Raising a lower bound a few operators at a time: one C–N π bond and two lone pairs of the singlet N[C]F

The singlet CH₂FN (SMILES N[C]F). It lies in the xy plane. Bond lengths in Å: N–C 1.30. We keep 6 electrons in 6 localized RHF/cc-pVDZ orbitals, and freeze the other 18. Filled in the mean field: 1 = pz(F), 2 = p(F), 3 = πz(N–C). Empty: 4 = πz*(N–C), 5 = outer p(F), 6 = outer pz(F). Outer orbitals lie beyond the valence shells.

Let a_p and b_p remove an up and a down electron from orbital p, and E_pq = a_p†a_q + b_p†b_q. Then H = Σ h_pq E_pq + ½ Σ (pq|rs) (E_pq E_rs − δ_qr E_ps) is defined by these rounded integrals, with h_pq = h_qp and (pq|rs) = (qp|rs) = (rs|pq). Any others are set to zero. That can drop small repulsion integrals. With that and the rounding, this H is only a model of the active space. Energies are in millihartree.
h11 = −3554, h22 = −3592, h33 = −2111, h44 = −1940, h55 = −1611, h66 = −1603, h13 = −11, h14 = −276, h16 = 627, h25 = 640, h34 = 73, h36 = −79, h46 = 238
(11|11) = 851, (11|22) = 788, (11|33) = 258, (11|44) = 368, (11|55) = 652, (11|66) = 712, (22|22) = 897, (22|33) = 255, (22|44) = 352, (22|55) = 726, (22|66) = 668, (33|33) = 579, (33|44) = 434, (33|55) = 254, (33|66) = 252, (44|44) = 555, (44|55) = 332, (44|66) = 344, (55|55) = 636, (55|66) = 580, (66|66) = 638
(12|12) = 42, (14|14) = 40, (15|15) = 18, (16|16) = 164, (25|25) = 173, (26|26) = 19, (34|34) = 94, (46|46) = 27, (56|56) = 29
(11|13) = −12, (11|14) = 118, (11|16) = −217, (11|25) = −202, (11|34) = −46, (11|36) = 22, (11|46) = −93, (22|13) = −11, (22|14) = 108, (22|16) = −204, (22|25) = −239, (22|34) = −40, (22|36) = 20, (22|46) = −85, (33|14) = −31, (33|34) = 92, (33|46) = 26, (44|13) = 13, (44|14) = −37, (44|16) = −31, (44|25) = −28, (44|34) = −55, (44|46) = 26, (55|14) = 79, (55|16) = −149, (55|25) = −166, (55|34) = −33, (55|36) = 16, (55|46) = −64, (66|14) = 89, (66|16) = −160, (66|25) = −157, (66|34) = −40, (66|36) = 17, (66|46) = −73
(12|15) = −12, (12|24) = 10, (12|26) = −13, (12|56) = 29, (13|16) = 10, (13|34) = −13, (14|16) = −57, (14|25) = −50, (14|46) = −27, (15|26) = 18, (16|25) = 132, (16|46) = 47, (25|46) = 42, (34|36) = 11

E₀ is the lowest energy of this finite-basis H for 6 electrons with total spin 0. ⟨H⟩ is linear in the moments γ_pq = ⟨E_pq⟩ and Γ(pq|rs) = ⟨E_pq E_rs⟩ − δ_qr γ_ps, the spin-free one- and two-electron reduced density matrices (RDMs). As H is real, we can take the state to be real, with γ_pq = γ_qp and Γ(pq|rs) = Γ(rs|pq) = Γ(qp|sr). Minimizing ⟨H⟩ over all values of the moments that meet a chosen set of necessary conditions is a semidefinite program, and gives a lower bound (the variational 2-RDM method, or bootstrap).

Our operators are the excitations E_pq, the triplet excitations M_pq = √6 b_p†a_q, the singlet pairs S_pq = b_q a_p + b_p a_q, the triplet pairs T_pq = √6 a_q a_p, the hole pairs S† and T†, and c_p = √2 a_p and c†. The square roots only clear fractions. Averaging a state over all directions of its spin leaves γ and Γ unchanged, so we always do so, for trial states too. Then γ and Γ determine the averages of our operators' products. Normal ordering gives
⟨E_pq†E_rs⟩ = δ_pr γ_qs + Γ(qp|rs)
⟨M_pq†M_rs⟩ = 3δ_pr γ_qs − Γ(qp|rs) − 2Γ(qs|rp)
⟨S_pq†S_rs⟩ = Γ(pr|qs) + Γ(ps|qr)
⟨T_pq†T_rs⟩ = Γ(pr|qs) − Γ(ps|qr)
For holes, add 2δ_pq w_rs + 2δ_rs w_pq − δ_ps w_rq − δ_rq w_ps to each Γ(pq|rs), where w = δ − γ.

The N-representability conditions that we impose are:
- Sum rules, two for the number of electrons and one for the total spin: Σ γ_pp = 6, Σ_r Γ(pq|rr) = 5γ_pq and Σ_r Γ(pr|rq) = −γ_pq.
- Box bounds: 0 ≤ γ_pp ≤ 2, 0 ≤ Γ(pp|qq) ≤ 4, and any other γ is within ±1 and Γ within ±2.
- ⟨A†A⟩ ≥ 0 for each single operator A above.
- The square O†O has ⟨O†O⟩ ≥ 0 for every real combination O of the operators in a chosen basis, so that their moment matrix ⟨A†B⟩ is positive semidefinite. It has a block for each type of operator, and the constant 1 counts as type E. Complete blocks give the P (S, T), Q (S†, T†) and G (E, M) conditions.

This H is small enough to diagonalize, so we do that first. To make a trial state, we take the main kets of the exact lowest state, and optimize and round their amplitudes. This trial state, which we don't normalize, gives an upper bound. In its kets, pq creates the singlet pair a_p†b_q† + a_q†b_p†, and pp creates a_p†b_p†.
ψ = 200|11 22 33⟩ − 18|11 22 44⟩ − 10|11 33 55⟩ − 9|22 33 66⟩ − 6|16 25 33⟩ − 5|22 33 44⟩ + 5|22 33 46⟩ + 4|14 25 33⟩ − 2|11 22 34⟩ − 2|14 22 33⟩ − |11 22 46⟩ + |12 33 56⟩ − |16 22 33⟩ + |16 25 44⟩ + |33 55 66⟩
Its energy is U ≈ −11114.157, and its correlation energy, counted from its first ket, is 47. The orbitals hold 1.99, 1.99, 1.98, 0.02, 0.01 and 0.01 electrons. By the gap we mean U minus the lower bound, and by a gain or loss a rise or fall of the lower bound. We also solve with complete blocks beforehand, and use that bound and E₀ to judge our progress and decide when to stop.

We start with an empty basis. The bound is then −23290.

At each step we look for single operators or small groups that would rule out the current minimizer, and shortlist them, mainly by cheap estimates that use ψ. We try each candidate by solving again, and keep the one that raises the bound most per operator. Those that we show or work through are picked afterwards: the winner, and a sample that favours large gains and violations. Choices are made before rounding, and ties or very near ties are broken arbitrarily. Gains, losses and computed bounds follow from the rounded gaps, so a very small gain or loss shows as zero. Moments, matrix entries, weights and other diagnostics are each rounded from unrounded values, so they can disagree in the last digits, or show as zero when small. Numbers are computed in floating point unless they are called proved. Proved bounds are rounded outwards, and the windows between them come from the printed numbers, as do percentages. By the minimizer we mean the optimal moments, taken near their analytic centre if they aren't unique.

Step 1. The gap is 12176. We try 12 candidates, and show 7.
The off-diagonal moments that lower the minimizer's energy most, relative to ψ, are Γ(22|25) = 2 (0.00 in ψ; coefficient −478 in ⟨H⟩, counting every term with this moment), Γ(11|16) = 2 (−0.01 in ψ; coefficient −434 in ⟨H⟩), Γ(16|22) = 2 (−0.02 in ψ; coefficient −408 in ⟨H⟩) and Γ(11|25) = 2 (0.00 in ψ; coefficient −404 in ⟨H⟩).
Gains from some candidates: M31, M33, M34 and M36 → 2154; M31, M34 and M36 → 1332; M33, M34 and M36 → 1210; M33, M41, M43 and M46 → 944; M41, M44 and M46 → 1393; S15† and S26† → 232; S33† and S34† → 763.
A larger group can help where its members can't. So when progress is slow, we may also add many of a block's operators at once, and repeatedly drop those that the certificate needs least. Of the groups along the way that are small enough for one step (never over 14) and keep over 15% of the gain that the pruning starts with, we take the one that gains most per operator. Blocks that are hardly violated or lack fewer than four operators are left out. A dash means that the operators added gain too little to be worth pruning, or that pruning left no such group.
block | lowest eigenvalue if complete | missing operators | gain from all | group left by pruning | its gain | per operator
E | −24 | 37 | 12131 | 1, E14, E16, E25, E33, E34, E44, E46, E52, E61 | 8831 | 883
M | −36 | 36 | 11456 | M14, M31, M34, M36, M44, M64 | 2801 | 467
S | −22 | 21 | 6296 | S11, S14, S16, S22, S25, S33, S34, S44, S46, S55, S66 | 5018 | 456
S† | −19 | 21 | 6166 | S11†, S14†, S16†, S22†, S25†, S33†, S34†, S44†, S46†, S55†, S66† | 5060 | 460
T | −11 | 15 | 969 | – | – | –
T† | −6.0 | 15 | 970 | – | – | –
c | −1.8 | 6 | 709 | – | – | –
c† | −1.0 | 6 | 550 | – | – | –
We keep the constant, E14, E16, E25, E33, E34, E44, E46, E52 and E61.

The dual solution is a certificate: it writes ⟨H⟩ as the bound plus nonnegative terms, such as weighted squares. A term's slack is its value in ψ, so the slacks add up to the gap and show where the bound, or ψ, falls short. In a tight certificate, an operator's square can therefore have a large weight only if the operator nearly annihilates ψ. A certificate's split into squares isn't unique, so squares that we quote in different places can come from different splits.

Step 2. The gap is 3345. We try 18 candidates, and show 8.
Terms with most slack, taking at most one from each block: 110(2 + Γ(16|55)) has 220; 90(2 + Γ(25|66)) has 180; 88(2 + Γ(16|66)) has 176.
(a) The minimizer has Γ(46|55) = −2 (0.00 in ψ; coefficient −128 in ⟨H⟩) and Γ(46|66) = −1.93 (0.00 in ψ; coefficient −146 in ⟨H⟩). For A = E64, B = E55 and C = E66,
⟨A†A⟩ = γ44 + Γ(46|64) = 0.10
⟨A†B⟩ = Γ(46|55) = −2, ⟨B†B⟩ = γ55 + Γ(55|55) = 0.02
⟨A†C⟩ = γ46 + Γ(46|66) = −1.91, ⟨B†C⟩ = Γ(55|66) = 0.02, ⟨C†C⟩ = γ66 + Γ(66|66) = 0.02
So O = A + 0.7B + 0.7C has ⟨O†O⟩ = −5.3, against 0.03 in ψ.
Adding E55, E64 and E66 would constrain Γ(16|55), Γ(25|66), Γ(16|66), Γ(25|55) and 6 more, whose box-bound terms have slack 220 + 180 + 176 + 144 + 462 = 1182. They gain 1253, and separately they gain 593, 176 and 530.
(b) The minimizer has Γ(16|22) = 1.99 (−0.02 in ψ; coefficient −408 in ⟨H⟩) and Γ(22|25) = 2 (0.00 in ψ; coefficient −478 in ⟨H⟩). For A = E22, B = E16, C = E25 and D = E33,
⟨A†A⟩ = γ22 + Γ(22|22) = 3.95
⟨A†B⟩ = Γ(16|22) = 1.99, ⟨B†B⟩ = γ66 + Γ(16|61) = 0.04
⟨A†C⟩ = γ25 + Γ(22|25) = 1.96, ⟨B†C⟩ = Γ(16|52) = 0.03, ⟨C†C⟩ = γ55 + Γ(25|52) = 0.04
⟨A†D⟩ = Γ(22|33) = 3.90, ⟨B†D⟩ = Γ(16|33) = −0.01, ⟨C†D⟩ = Γ(25|33) = −0.08, ⟨D†D⟩ = γ33 + Γ(33|33) = 3.92
So O = A − 0.9B − 0.9C − 0.7D has ⟨O†O⟩ = −6.7, against 0.45 in ψ.
Adding E22 would constrain Γ(22|25) and Γ(22|46), whose box-bound terms have slack 148 + 4 = 152. It gains 625.
Gains from other candidates: E11 → 571; E13 → 194; E55 → 593; E64 → 176; E66 → 530; M15, M21 and M65 → 367.
We keep E22, which counts the electrons in p(F). To see why E33 and E22 go together, note that E33|11 22 33⟩ = E22|11 22 33⟩. So this ket of ψ is annihilated by E33 − E22. Its square averages to 0.048 in ψ, against 4.0 for E33 alone.

In tables, O combines the new operators, and perhaps some already in the basis, so that its square has a negative average at the minimizer.

Step 3. The gap is 2720. We try 16 candidates, and show 6.
Off the diagonal, the energy is lowered most by Γ(11|16) = 2 (−0.01 in ψ; coefficient −434 in ⟨H⟩), Γ(11|25) = 2 (0.00 in ψ; coefficient −404 in ⟨H⟩) and Γ(11|14) = −2 (−0.02 in ψ; coefficient 236 in ⟨H⟩).
The minimizer has Γ(11|16) = 2 (−0.01 in ψ; coefficient −434 in ⟨H⟩), γ11 = 1.93, γ16 = −0.09, γ66 = 0.02, Γ(11|11) = 1.87, Γ(11|66) = 0.02 and Γ(16|61) = 0.02. For O = S11† − S16†,
⟨O†O⟩ = [4 − 4γ11 + 2Γ(11|11)] + [2 − γ11 − γ66 + Γ(11|66) + Γ(16|61)] − 2[2Γ(11|16) − 2γ16] = 0.02 + 0.09 − 8.36 = −8.25, against 0.03 in ψ.
Adding S11† and S16† would constrain Γ(11|16), whose box-bound term has slack 229. They gain 232.
Other candidates:
add | O | ⟨O†O⟩ | in ψ | gain
E11 | E11 − 0.9 E25 − 0.9 E34 − 0.6 E33 | −6.6 | 0.72 | 601
E13 | E13 + E16 | −5.5 | 0.03 | 225
E36 | E36 + 0.7 E34 − 0.7 E44 | −5.6 | 0.03 | 192
E66 | E25 + E66 | −3.9 | 0.03 | 56
M11, M16 | M11 + M16 | −12 | <0.1 | 230
We keep E11, which counts the electrons in pz(F).

Step 4. The gap is 2119. We try 15 candidates, and show 10.
Terms with most slack: 94(2 + Γ(34|34)) has 171; 58(2 + Γ(12|65)) has 116.
(a) The minimizer has Γ(13|61) = −2 (0.00 in ψ; coefficient 20 in ⟨H⟩), γ36 = −0.80 (0.00 in ψ; coefficient −158 in ⟨H⟩), γ33 = 1.97, γ66 = 0.02, Γ(13|31) = −1.93 and Γ(16|61) = 0.02. For O = E13 + E16,
⟨O†O⟩ = [γ33 + Γ(13|31)] + [γ66 + Γ(16|61)] + 2[γ36 + Γ(13|61)] = 0.04 + 0.04 − 5.60 = −5.52, against 0.03 in ψ.
Adding E13 would constrain Γ(13|43), Γ(13|44), Γ(11|13), Γ(13|22) and 3 more, whose box-bound terms have slack 52 + 52 + 48 + 44 + 102 = 298. It gains 266.
(b) The minimizer has Γ(12|65) = −2 (0.00 in ψ; coefficient 58 in ⟨H⟩), Γ(15|62) = −2 (0.00 in ψ; coefficient 36 in ⟨H⟩), γ55 = 0.02, Γ(11|55) = 0.01, Γ(15|51) = −0.01, Γ(22|66) = 0.02 and Γ(26|62) = −0.02. For O = M15 − M26,
⟨O†O⟩ = [3γ55 − 2Γ(11|55) − Γ(15|51)] + [3γ66 − 2Γ(22|66) − Γ(26|62)] + 2[2Γ(12|65) + Γ(15|62)] = 0.05 + 0.04 − 12.00 = −11.91, against less than 0.1 in ψ.
Adding M15 and M26 would constrain Γ(12|65) and Γ(15|62), whose box-bound terms have slack 116 + 72 = 188. They gain 173.
Gains from other candidates: E31 → 232; E63 → 179; E64 → 136; E66 → 141; M12, M26 and M56 → 182; M21 and M65 → 107; S16 and S25 → 143; S16† and S25† → 142.
We keep E13, which moves an electron from πz(N–C) to pz(F). Since E13 puts an electron into the nearly full pz(F), it nearly annihilates ψ, and its square averages to only 0.014 there. The new certificate has E13 in the square of E13 − 0.11 E34 + 0.11 E44 − 0.1 E11 + …, with weight 120, and its cross terms with E13 supply all of the coefficient 26 of Γ(13|44) in ⟨H⟩.

Step 5. The gap is 1853. We try 14 candidates.
Off the diagonal, the energy is lowered most by Γ(25|55) = 2 (0.00 in ψ; coefficient −332 in ⟨H⟩), Γ(14|66) = −1.99 (0.00 in ψ; coefficient 178 in ⟨H⟩) and Γ(46|66) = 2 (0.00 in ψ; coefficient −146 in ⟨H⟩).
As a check, we then solve for each operator not yet in block E, with these gains: E12 → 0; E15 → 0; E21 → 0; E23 → 0; E24 → 0; E26 → 0; E31 → 80; E32 → 0; E35 → 0; E36 → 216; E41 → 171; E42 → 0; E43 → 222; E45 → 0; E51 → 0; E53 → 0; E54 → 0; E55 → 141; E56 → 0; E62 → 0; E63 → 205; E64 → 130; E65 → 0; E66 → 141.
The best of these is also the best of our candidates. We keep E43, which moves an electron from πz(N–C) to πz*(N–C). The new certificate has E43 in the square of E34 + 0.46 E33 + 0.23 E43 − 0.7 + …, with weight 205, and its cross terms with E43 supply all of the coefficient 94 of Γ(34|34) in ⟨H⟩.

Step 6. The gap is 1631. We try 13 candidates, and show 9.
(a) The minimizer has Γ(15|62) = −2 (0.00 in ψ; coefficient 36 in ⟨H⟩), Γ(12|65) = −2 (0.00 in ψ; coefficient 58 in ⟨H⟩), γ11 = 1.86, γ55 = 0.01, Γ(11|22) = 3.70, Γ(12|21) = −1.85, Γ(55|66) = 0.01 and Γ(56|65) = −0.01. For O = M21 − M65,
⟨O†O⟩ = [3γ11 − 2Γ(11|22) − Γ(12|21)] + [3γ55 − 2Γ(55|66) − Γ(56|65)] + 2[Γ(12|65) + 2Γ(15|62)] = 0.03 + 0.02 − 12.00 = −11.95, against less than 0.1 in ψ.
Adding M21 and M65 would constrain Γ(12|65) and Γ(15|62), whose box-bound terms have slack 116 + 72 = 188. They gain 107.
(b) The minimizer has Γ(22|36) = −2 (0.00 in ψ; coefficient 40 in ⟨H⟩) and Γ(33|36) = 2 (0.00 in ψ; coefficient 0 in ⟨H⟩). For A = E36, B = E22 and C = E33,
⟨A†A⟩ = γ66 + Γ(36|63) = 0
⟨A†B⟩ = Γ(22|36) = −2, ⟨B†B⟩ = γ22 + Γ(22|22) = 3.96
⟨A†C⟩ = γ36 + Γ(33|36) = 2.80, ⟨B†C⟩ = Γ(22|33) = 3.88, ⟨C†C⟩ = γ33 + Γ(33|33) = 3.84
So O = A + 0.7B − 0.7C has ⟨O†O⟩ = −6.7, against 0.02 in ψ.
Adding E36 would constrain Γ(33|36), Γ(36|44), Γ(34|63), Γ(34|36) and 2 more, whose box-bound terms have slack 71 + 71 + 44 + 44 + 26 = 256. It gains 258.
(c) The minimizer has Γ(25|55) = 2 (0.00 in ψ; coefficient −332 in ⟨H⟩), Γ(25|52) = 0.01 and Γ(55|55) = 0. For O = E25 − E55,
⟨O†O⟩ = [γ55 + Γ(25|52)] + [γ55 + Γ(55|55)] − 2Γ(25|55) = 0.02 + 0.01 − 4.00 = −3.97, against 0.03 in ψ.
Adding E55 would constrain Γ(14|55), Γ(25|55) and Γ(46|55), whose box-bound terms have slack 40 + 19 + 2 = 61. It gains 141.
Gains from other candidates: E31 → 28; E41 → 169; E63 → 231; M15 and M26 → 173; S16 and S25 → 143; S16† and S25† → 141.
We keep E36, which moves an electron from outer pz(F) to πz(N–C). Since E36 takes an electron from the nearly empty outer pz(F), it nearly annihilates ψ, and its square averages to only 0.0001 there. The new certificate has E36 in the square of E36 − 0.09 E33 − 0.09 E44 + 0.06 E43 + …, with weight 180, and its cross terms with E36 supply all of the coefficient 22 of Γ(34|36) in ⟨H⟩.

Step 7. The gap is 1373. We try 12 candidates, and show 10.
(a) The minimizer has Γ(36|66) = −2.00 (0.00 in ψ; coefficient 34 in ⟨H⟩), γ66 = 0.02, Γ(36|63) = −0.02 and Γ(66|66) = 0. For O = E36 + E66,
⟨O†O⟩ = [γ66 + Γ(36|63)] + [γ66 + Γ(66|66)] + 2Γ(36|66) = 0.00 + 0.02 − 4.00 = −3.98, against 0.01 in ψ.
Adding E66 would constrain Γ(25|66), Γ(34|66) and Γ(46|66), whose box-bound terms have slack 36 + 28 + 20 = 84. It gains 146.
(b) The minimizer has Γ(13|36) = −2 (0.01 in ψ; coefficient 0 in ⟨H⟩), γ11 = 1.86, γ16 = −0.05 and Γ(13|31) = −1.81. For O = E31 + E36,
⟨O†O⟩ = [γ11 + Γ(13|31)] + [γ66 + Γ(36|63)] + 2[γ16 + Γ(13|36)] = 0.05 + 0.00 − 4.10 = −4.05, against 0.02 in ψ.
Adding E31 would constrain Γ(13|36), whose box-bound term has slack 44. It gains 69.
(c) The minimizer has Γ(14|46) = 2 (0.00 in ψ; coefficient −54 in ⟨H⟩), Γ(14|41) = 0.07 and Γ(46|64) = 0.02. For O = E46 − 0.6 E41,
⟨O†O⟩ = [γ66 + Γ(46|64)] + 0.36[γ11 + Γ(14|41)] − 1.2[γ16 + Γ(14|46)] = 0.04 + 0.69 − 2.34 = −1.61, against 0.73 in ψ.
Adding E41 would constrain Γ(14|14) and Γ(14|46), whose box-bound terms have slack 78 + 64 = 142. It gains 170.
Gains from other candidates: E55 → 146; E64 → 132; M12, M26 and M56 → 181; M15 and M26 → 174; M16, M25 and M55 → 181; S16 and S25 → 144; S16† and S25† → 142.
We keep E41, which moves an electron from pz(F) to πz*(N–C).

Step 8. The gap is 1203. We try 12 candidates, and show 8.
Terms with most slack: 58(2 + Γ(12|65)) has 116; 58(2 + Γ(12|56)) has 116.
(a) The minimizer has Γ(12|65) = −2 (0.00 in ψ; coefficient 58 in ⟨H⟩), Γ(15|62) = −2 (0.00 in ψ; coefficient 36 in ⟨H⟩), Γ(11|66) = 0.02, Γ(16|61) = 0.02, Γ(22|55) = 0.02 and Γ(25|52) = 0.02. For O = S16 + S25,
⟨O†O⟩ = [Γ(11|66) + Γ(16|61)] + [Γ(22|55) + Γ(25|52)] + 2[Γ(12|65) + Γ(15|62)] = 0.04 + 0.04 − 8.00 = −7.92, against 0.02 in ψ.
Adding S16 and S25 would constrain Γ(12|65) and Γ(15|62), whose box-bound terms have slack 116 + 72 = 188. They gain 143.
(b) The minimizer has γ22 = 1.98, γ66 = 0.03, Γ(11|22) = 3.85, Γ(12|21) = −1.93, Γ(55|66) = 0.02 and Γ(56|65) = −0.02. For O = M12 − M56,
⟨O†O⟩ = [3γ22 − 2Γ(11|22) − Γ(12|21)] + [3γ66 − 2Γ(55|66) − Γ(56|65)] + 2[Γ(12|65) + 2Γ(15|62)] = 0.17 + 0.07 − 12.00 = −11.76, against 0.1 in ψ.
Adding M12 and M56 would constrain Γ(12|65) and Γ(15|62), whose box-bound terms have slack 116 + 72 = 188. They gain 106.
(c) The minimizer has γ55 = 0.02, Γ(11|55) = 0.00, Γ(15|51) = 0.00, Γ(22|66) = 0.04 and Γ(26|62) = −0.03. For O = M15 − M26,
⟨O†O⟩ = [3γ55 − 2Γ(11|55) − Γ(15|51)] + [3γ66 − 2Γ(22|66) − Γ(26|62)] + 2[2Γ(12|65) + Γ(15|62)] = 0.06 + 0.04 − 12.00 = −11.90, against less than 0.1 in ψ.
Adding M15 and M26 would constrain Γ(12|65) and Γ(15|62), whose box-bound terms have slack 116 + 72 = 188. They gain 173.
Gains from other candidates: E55 → 188; E64 → 88; E66 → 188; M16, M25 and M55 → 195; M21 and M65 → 108.
We keep E55, which counts the electrons in outer p(F).

Step 9. The gap is 1015. We try 12 candidates, and show 7.
Off the diagonal, the energy is lowered most by Γ(12|65) = −2 (0.00 in ψ; coefficient 58 in ⟨H⟩), Γ(12|56) = −2 (−0.01 in ψ; coefficient 58 in ⟨H⟩), Γ(12|12) = −2 (0.00 in ψ; coefficient 42 in ⟨H⟩) and γ16 = −0.07 (−0.01 in ψ; coefficient 1254 in ⟨H⟩).
add | O | ⟨O†O⟩ | in ψ | gain
E64 | E46 + E64 | −3.8 | 0.04 | 88
M12, M15, M21, M26 | M12 − M15 − M21 + M26 | −40 | 0.1 | 448
M15, M21 | M15 + M21 | −12 | <0.1 | 47
M15, M21, M26 | M15 + 0.6 M21 − 0.6 M26 | −13 | <0.1 | 269
M15, M26 | M15 − M26 | −12 | <0.1 | 172
M21, M65 | M21 − M65 | −12 | <0.1 | 107
S16, S25 | S16 + S25 | −7.9 | 0.02 | 142
We keep M12, M15, M21 and M26.

Step 10. The gap is 567. We try 20 candidates, and show 13.
Slack in each block or other part of the certificate, leaving out any that rounds to zero: box bounds 471, single operators 12, E 82, M 2.
(a) The minimizer has Γ(26|26) = −2 (0.00 in ψ; coefficient 19 in ⟨H⟩), γ22 = 1.98, γ66 = 0.03, Γ(22|66) = 0.03 and Γ(26|62) = −0.03. For O = M26 − 0.6 M62,
⟨O†O⟩ = [3γ66 − 2Γ(22|66) − Γ(26|62)] + 0.36[3γ22 − 2Γ(22|66) − Γ(26|62)] + 3.6Γ(26|26) = 0.06 + 2.13 − 7.20 = −5.01, against 2.1 in ψ.
Adding M62 would constrain Γ(15|26) and Γ(26|26), whose box-bound terms have slack 74 + 38 = 112. It gains 98.
(b) The minimizer has Γ(15|62) = −2 (0.00 in ψ; coefficient 36 in ⟨H⟩), Γ(11|22) = 3.82, Γ(12|21) = −1.92, Γ(12|65) = 0.97, Γ(55|66) = 0.02 and Γ(56|65) = −0.02. For O = M12 − M56,
⟨O†O⟩ = [3γ22 − 2Γ(11|22) − Γ(12|21)] + [3γ66 − 2Γ(55|66) − Γ(56|65)] + 2[Γ(12|65) + 2Γ(15|62)] = 0.22 + 0.07 − 6.06 = −5.77, against 0.05 in ψ.
Adding M56 would constrain Γ(12|56) and Γ(15|62), whose box-bound terms have slack 116 + 14 = 130. It gains 120.
(c) The minimizer has Γ(12|56) = −2 (−0.01 in ψ; coefficient 58 in ⟨H⟩). For A = T15† and B = T26†,
⟨A†A⟩ = 6 − 3γ11 − 3γ55 + Γ(11|55) − Γ(15|51) = 0.16
⟨A†B⟩ = Γ(12|56) − Γ(16|52) = −2.04, ⟨B†B⟩ = 6 − 3γ22 − 3γ66 + Γ(22|66) − Γ(26|62) = 0.05
So O = A + B has ⟨O†O⟩ = −3.9, against 0.02 in ψ.
Adding T15† and T26† would constrain Γ(12|56), whose box-bound term has slack 116. They gain 113.
Gains from other candidates: E64 → 91; M14 and M22 → 41; M24 → 80; M32 → 0; M42 → 51; M51 → 98; M65 → 117; S15 and S26 → 113; S15† and S26† → 113; T15 and T26 → 116.
We keep M56, which moves an electron from outer pz(F) to outer p(F) and flips its spin.

Step 11. The gap is 447. We try 19 candidates, and show 10.
Terms with most slack: 36(2 + Γ(15|26)) has 74; 29(2 + Γ(56|56)) has 58; 27(2 + Γ(46|46)) has 54.
(a) The minimizer has Γ(15|15) = −2 (0.00 in ψ; coefficient 18 in ⟨H⟩), γ11 = 1.91, γ55 = 0.03, Γ(11|55) = 0.03 and Γ(15|51) = −0.03. For O = M15 − 0.6 M51,
⟨O†O⟩ = [3γ55 − 2Γ(11|55) − Γ(15|51)] + 0.36[3γ11 − 2Γ(11|55) − Γ(15|51)] + 3.6Γ(15|15) = 0.06 + 2.05 − 7.20 = −5.09, against 2.1 in ψ.
Adding M51 would constrain Γ(15|26) and Γ(15|15), whose box-bound terms have slack 74 + 36 = 110. It gains 99.
(b) The minimizer has Γ(12|42) = −2 (0.00 in ψ; coefficient 20 in ⟨H⟩), γ22 = 1.97, γ44 = 0.11, Γ(11|22) = 3.77, Γ(12|21) = −1.89, Γ(22|44) = 0.20 and Γ(24|42) = −0.11. For O = M12 − M24,
⟨O†O⟩ = [3γ22 − 2Γ(11|22) − Γ(12|21)] + [3γ44 − 2Γ(22|44) − Γ(24|42)] + 6Γ(12|42) = 0.26 + 0.04 − 12.00 = −11.70, against less than 0.1 in ψ.
Adding M24 would constrain Γ(12|24) and Γ(12|42), whose box-bound terms have slack 40 + 40 = 80. It gains 79.
Gains from other candidates: E21 and E24 → 41; E64 → 93; M35 → 0; M42 → 50; M62 → 99; M65 → 59; S55 and S66 → 58; S12† and S24† → 41.
We keep M51, which moves an electron from pz(F) to outer p(F) and flips its spin. The new certificate has M51 in the square of M26 + 0.17 M15 − 0.12 M51 + 0.1 M12 + …, with weight 149, and its cross terms with M51 supply all of the coefficient 36 of Γ(15|26) in ⟨H⟩.

Steps 12 to 29, showing only what we keep:
step | gap | add | O | ⟨O†O⟩ | in ψ | gain
12 | 348 | E64 | E46 + E64 | −3.8 | 0.04 | 94
13 | 253.7 | M24 | M12 − M24 | −12 | <0.1 | 79.2
14 | 174.5 | M65 | M56 − M65 | −12 | <0.1 | 58.3
15 | 116.2 | M62 | M26 − 0.6 M62 | −5.0 | 2.1 | 41.3
16 | 74.9 | E31 | E31 − 0.8 E33 + 0.6 E11 | −0.69 | 0.20 | 17.1
17 | 57.8 | M34, M43 | M34 − 0.2 M43 | −0.28 | 0.073 | 7.5
18 | 50.3 | E21, E56 | E21 + E56 | −0.22 | <0.001 | 6.8
19 | 43.5 | E63 | E34 − 0.4 E44 + 0.1 E43 + 0.1 E63 | −0.023 | 0.025 | 2.6
20 | 40.9 | M25, M52 | M25 − 0.1 M52 | −0.089 | 0.015 | 8.4
21 | 32.5 | M16, M61 | M16 + 0.8 M25 − 0.2 M61 | −0.23 | 0.15 | 10.5
22 | 22.01 | M33 | M34 − 0.7 M33 − 0.1 M43 | −0.10 | 0.002 | 2.25
23 | 19.76 | M14, M41 | M14 − 0.2 M41 | −0.17 | 0.19 | 4.20
24 | 15.56 | M36 | M34 + M36 − 0.2 M43 | −0.12 | 0.066 | 1.75
25 | 13.81 | E12 | E12 + E56 + 0.9 E21 | −0.062 | 0.012 | 1.64
26 | 12.17 | M44 | M44 + 0.9 M14 | −0.067 | 0.013 | 1.20
27 | 10.97 | M46 | M46 − 0.7 M44 | −0.053 | 0.049 | 0.58
28 | 10.39 | M66 | M46 − 0.7 M66 | −0.034 | 0.024 | 0.71
29 | 9.68 | M11 | M11 − 0.8 M46 + 0.7 M66 | −0.022 | 0.0055 | 0.70

With 46 operators added, the bound is −11123.14 and the gap is 8.98. We stop here to keep the program small.

If a square averages to −v at the minimizer, forcing it up to zero should raise the bound by about kv²/2, where k is its stiffness. A new operator often gains more than that, since it allows other squares too. One extra solve gives the stiffness of every square: 1/k = gᵀ(∇²Φ)⁻¹g, where g is the gradient of that average with respect to the independent moments, and Φ = −μ Σ log det is the interior-point solver's barrier, summed over the blocks and scalar inequalities, at the central path's point with μ = gap/200. These estimates can be a poor guide, so we leave them out at steps where box bounds account for much of the gap.

To judge what completing one block would gain, we can add up kv²/2 over the negative eigenvectors that it would have at the last minimizer:
block | lowest eigenvalue | Σ kv²/2 | gain
E | −0.036 | <0.01 | 2.73
M | −0.11 | <0.01 | 1.51
S | −0.046 | <0.01 | 2.24
S† | −0.064 | <0.01 | 3.22
T | −0.017 | <0.01 | 0.68
T† | −0.038 | <0.01 | 0.68
Completing every block, which gives all of P, Q and G, would leave a gap of 1.889. Adding the T1 and T2 conditions as well, ⟨O†O + OO†⟩ ≥ 0 for every cubic O, would leave 0.961.

To see which of the first 18 choices still matter, we take each out of the final basis in turn:
operators | gain when added | loss if removed now
1, E14, E16, E25, E33, E34, E44, E46, E52, E61 | 8831 | 3236
E22 | 625 | 1.58
E11 | 601 | 0.28
E13 | 266 | 25.1
E43 | 222 | 1.50
E36 | 258 | 3.04
E41 | 170 | 17.64
E55 | 188 | 1.87
M12, M15, M21, M26 | 448 | 339
M56 | 120 | 58.4
M51 | 99 | 35.0
E64 | 94 | 62.4
M24 | 79.2 | 79.7
M65 | 58.3 | 58.2
M62 | 41.3 | 37.3
E31 | 17.1 | 17.77
M34, M43 | 7.5 | 12.83
E21, E56 | 6.8 | 2.27

A cheaper search takes the candidate with the highest score per operator at each step, without trying the others. Let −v be the lowest eigenvalue that the candidate's block would have at the minimizer, and s the average in ψ of that eigenvector's square. To offset the factors √6, we divide the violations in blocks M, T and T† by 3 before comparing them. From the same start, each score picks up to 13 operators, and stops sooner if it finds no candidate that fits. These are its picks, and the gap after each:
By the violation v: S33† and S34† → 11413; S36† → 11136; S13† → 10544; S14† → 10465; S11† → 10318; S16† → 9809; S44† → 8938; S22† → 8762; S46† → 8274; S66† → 7715; S25† → 7209; S55† → 6594.
By the relative violation v/(v + s): S13† and S34† → 11818; S36† → 11365; S14† → 11343; S11† → 11197; S16† → 10687; S22† → 10511; S25† → 10005; S33† → 9127; S46† → 8643; S44† → 7769; S66† → 7209; S55† → 6594.
By their product v²/(v + s): S33† and S34† → 11413; S36† → 11136; S13† → 10544; S14† → 10465; S11† → 10318; S16† → 9809; S22† → 9633; S44† → 8762; S25† → 8257; S46† → 7769; S66† → 7209; S55† → 6594.
The search above, which also added many operators at once and pruned them, left 1853 after 13 operators.

The sum-of-squares certificate for the conditions that we chose, rounded to rational numbers and verified in exact arithmetic, proves E₀ ≥ −11123.14. These are some of its main squares:
weight | operator | slack
736 | E25 + 0.26 E16 + 0.2 E33 + 0.17 E44 + … | 0.5
568 | E16 − 0.23 E14 + 0.21 E33 − 0.37 + … | 0.4
400 | E33 + 0.75 E44 + 0.44 E46 − 2.09 + … | 1.1
195 | M25 + 0.13 M16 + 0.06 M66 − 0.06 M52 + … | 0.2
168 | M16 − 0.16 M14 − 0.09 M66 − 0.06 M61 + … | 0.2
101 | M34 + 0.26 M36 + 0.22 M44 − 0.19 M33 + … | 0.2
The sum E33 + E44 counts the electrons in πz(N–C) and πz*(N–C) together, and that number fluctuates much less than its parts: its variance is 0.0055 in ψ, against 0.032 for E33 alone.

With the trial state, we have proved −11123.14 ≤ E₀ ≤ −11114.15, a window of 8.99, or 19% of ψ's correlation energy. Our earlier diagonalization gave E₀ ≈ −11115.07, so the lower bound is off by 8.07 and the upper by 0.92.